A moment hierarchy for spins 1 on a polyhedron of 12 triangles, 3 quadrilaterals and 1 hexagon

All 13 sites have spin s = 1. H = Σ J Sᵢ·Sⱼ over 27 bonds:
J = 1 on the path 1–2–…–13, 1–4, 1–10, 2–7, 2–9, 3–5, 3–6, 3–7, 4–11, 5–11, 5–12, 7–9, 8–13, 9–13, 10–13, 11–13
It has 1,594,323 states and 6 site symmetries. Enclose its ground-state energy E₀.

Bounds are rounded outwards (lower ones down, upper ones up). Gaps and percentages come from the printed bounds.

Luttinger–Tisza. As a matrix, J + diag(μ) ⪰ 0 for μ = 3 on {1,2,4,10}, 2.5 on {3,5,7,9,11,13} and 2 on {6,8,12}. Then H + ½Σ μSᵢ² is a sum of squares, and E₀ ≥ −½Σ μ s(s+1) = −½(4×3×2 + 6×2.5×2 + 3×2×2) ≥ −33.000. With s² instead, unentangled states have ⟨H⟩ ≥ −16.500.

Or split H into solvable pieces and their symmetry images, and add up the minima. S(A) sums the spins on the sites A:
  0.5 S₁·S(2,4,10) ≥ −0.5×1×(3 + 1) = −2
  0.5 S₂·S(1,3,9) ≥ −0.5×1×(3 + 1) = −2; likewise S₄·S(1,3,11) and S₁₀·S(1,9,11)
  0.25 S(2,3,7)² ≥ 0; likewise S(2,7,9)², S(3,4,5)², S(4,5,11)², S(9,10,13)² and S(10,11,13)²
  0.25 S(3,5,6)² ≥ 0; likewise S(3,6,7)², S(5,11,12)², S(7,8,9)², S(8,9,13)² and S(11,12,13)²
  0.5 S₅·S(6,12) ≥ −0.5×1×(2 + 1) = −1.5; likewise S₇·S(6,8) and S₁₃·S(8,12)
Pairs in several pieces get their full J: 2×0.5 = 1 on 1–2, 2–3, 2–7, 3–5, 3–6, 5–6 (and pairs equivalent by symmetry). Subtract the squares' s(s+1) terms, 9×2 = 18. So E₀ ≥ −2 − 3×2 − 3×1.5 − 18 = −30.5. Luttinger–Tisza's optimum would make 0.5 S₁·S(2,4,10) ≈ −3.0, below its minimum.

From above, couple spins of sizes a and b to c (a ⊗ b → c), step by step. In a coupled state Sᵢ acts as gᵢS(A) (projection theorem), with g = 1 at first. Joining A to B adds the energy K times the product S(A)·S(B), where K = Σ J gᵢgⱼ over the bonds between them:
  Align S(1,3,11) to 3: g = 1/3.
  Align S(2,10) to 2: g = 1/2.
  Align S(5,13) to 2: g = 1/2.
  Align S(6,8) to 2: g = 1/2.
  S(1,3,11) with S₄, 3 ⊗ 1 → 2: product (6 − 12 − 2)/2 = −4, K = 3×1×(1/3) = 1, energy −4; g scales by (12 − 4)/6 = 4/3 and −1/3.
  S(1,3,4,11) with S₉, 2 ⊗ 1 → 3: product (12 − 6 − 2)/2 = 2, K = 0, energy 0; g scales by (6 + 2)/12 = 2/3 and 1/3.
  S(1,3,4,9,11) with S(2,10), 3 ⊗ 2 → 1: product (2 − 12 − 6)/2 = −8, K = 4×1×(8/27)×(1/2) + 2×1×(1/3)×(1/2) = 25/27, energy −200/27; g scales by (12 − 8)/2 = 2 and −1.
  S(1,2,3,4,9,10,11) with S(6,8), 1 ⊗ 2 → 2: product (6 − 2 − 6)/2 = −1, K = 1×(1/2)×(16/27) + 1×(1/2)×(2/3) = 17/27, energy −17/27; g scales by (2 − 1)/6 = 1/6 and 5/6.
  S(5,13) with S₁₂, 2 ⊗ 1 → 1: product (2 − 6 − 2)/2 = −3, K = 2×1×(1/2) = 1, energy −3; g scales by (6 − 3)/2 = 3/2 and −1/2.
  S(5,12,13) with S₇, 1 ⊗ 1 → 2: product (6 − 2 − 2)/2 = 1, K = 0, energy 0; g scales by 1/2 and 1/2.
  S(1,2,3,4,6,8,9,10,11) with S(5,7,12,13), 2 ⊗ 2 → 0: product (0 − 6 − 6)/2 = −6, K = 2233/2592, energy −2233/432.
So E₀ ≤ −4 − 200/27 − 17/27 − 3 − 2233/432 = −8729/432, with S = 0.

Matrix-product states of spin 1 keeping 10, 30, 100 and 300 multiplets (4 s) certify E₀ ≤ −20.947, −21.635, −21.725 and −21.726. From below, minimize ⟨H⟩ over moments that obey ⟨O†O⟩ ≥ 0 for O in a growing span of operators, and two commutator conditions that any ground state meets. Quadratics are Sᵢ·Sⱼ, Sᵢ×Sⱼ and the symmetric traceless tensors SᵢᵃSⱼᵇ (also with i = j). Gaps are relative to the best trial energy, −21.726:
  the identity and the 13 spins, which is Luttinger–Tisza with the best μ (20 moments, <0.1 s): E₀ ≥ −33.000, gap 52%
  + quadratics on the 27 bonds (242 moments, 0.1 s): E₀ ≥ −23.002, gap 5.9%
  + quadratics on 63 pairs within distance 2 (585 moments, 0.8 s): E₀ ≥ −22.446, gap 3.3%
  + quadratics on all 78 pairs (602 moments, 0.8 s): E₀ ≥ −22.355, gap 2.9%
  + ⟨[H, Sᵢ·Sⱼ×Sₖ]⟩ = 0 (602 moments, 0.7 s): E₀ ≥ −22.326, gap 2.8%
  + ⟨[O†, [H, O]]⟩ ≥ 0 (602 moments, 3 s): E₀ ≥ −22.263, gap 2.5%
So −1.7126 ≤ E₀/13 ≤ −1.6712. Entanglement gains at least −16.5 + 21.726 = 5.226, and the enclosure's width, 0.537, is 10% of that.

The quadratics gain 10.645 in reaching −22.355. That bound falls to −23.234 (8% of the gain lost) without Sᵢ·Sⱼ, falls to −27.014 (44% of the gain lost) without Sᵢ×Sⱼ and falls to −22.363 (under 1% of the gain lost) without the tensors.

Uncertified mean ⟨Sᵢ·Sⱼ⟩ in the last relaxation (trial state in brackets), for 33 of the 78 pairs:
  distance 1: −1.274 (−1.279) on 3 pairs like 1–2, −1.187 (−1.155) on 6 pairs like 2–3, −0.306 (−0.150) on 3 pairs like 2–7, −0.287 (−0.471) on 6 pairs like 3–5, −0.468 (−0.161) on 3 pairs like 3–6, −1.212 (−1.200) on 6 pairs like 5–6
  distance 2: 0.830 (0.835) on 3 pairs like 1–3
  distance 3: −0.575 (−0.427) on 3 pairs like 1–6
The pieces' gap of 40% arises as the trial state's unrounded correlations give 0.5 S₁·S(2,4,10) ≈ −1.92 against −2, 0.5 S₂·S(1,3,9) ≈ −1.79 against −2, 0.25 S(2,3,7)² ≈ 0.61 against 0, 0.25 S(3,5,6)² ≈ 0.58 against 0 and 0.5 S₅·S(6,12) ≈ −1.20 against −1.5.

With ⟨H⟩ at most the trial energy, quadratics and commutators certify that in any ground state ⟨Sᵢ·Sⱼ⟩, averaged over the 3 pairs like 2–7, is in [−0.955, 0.382], which leaves its sign open. Likewise S(S+1) ≤ 5, so the total spin is at most 1.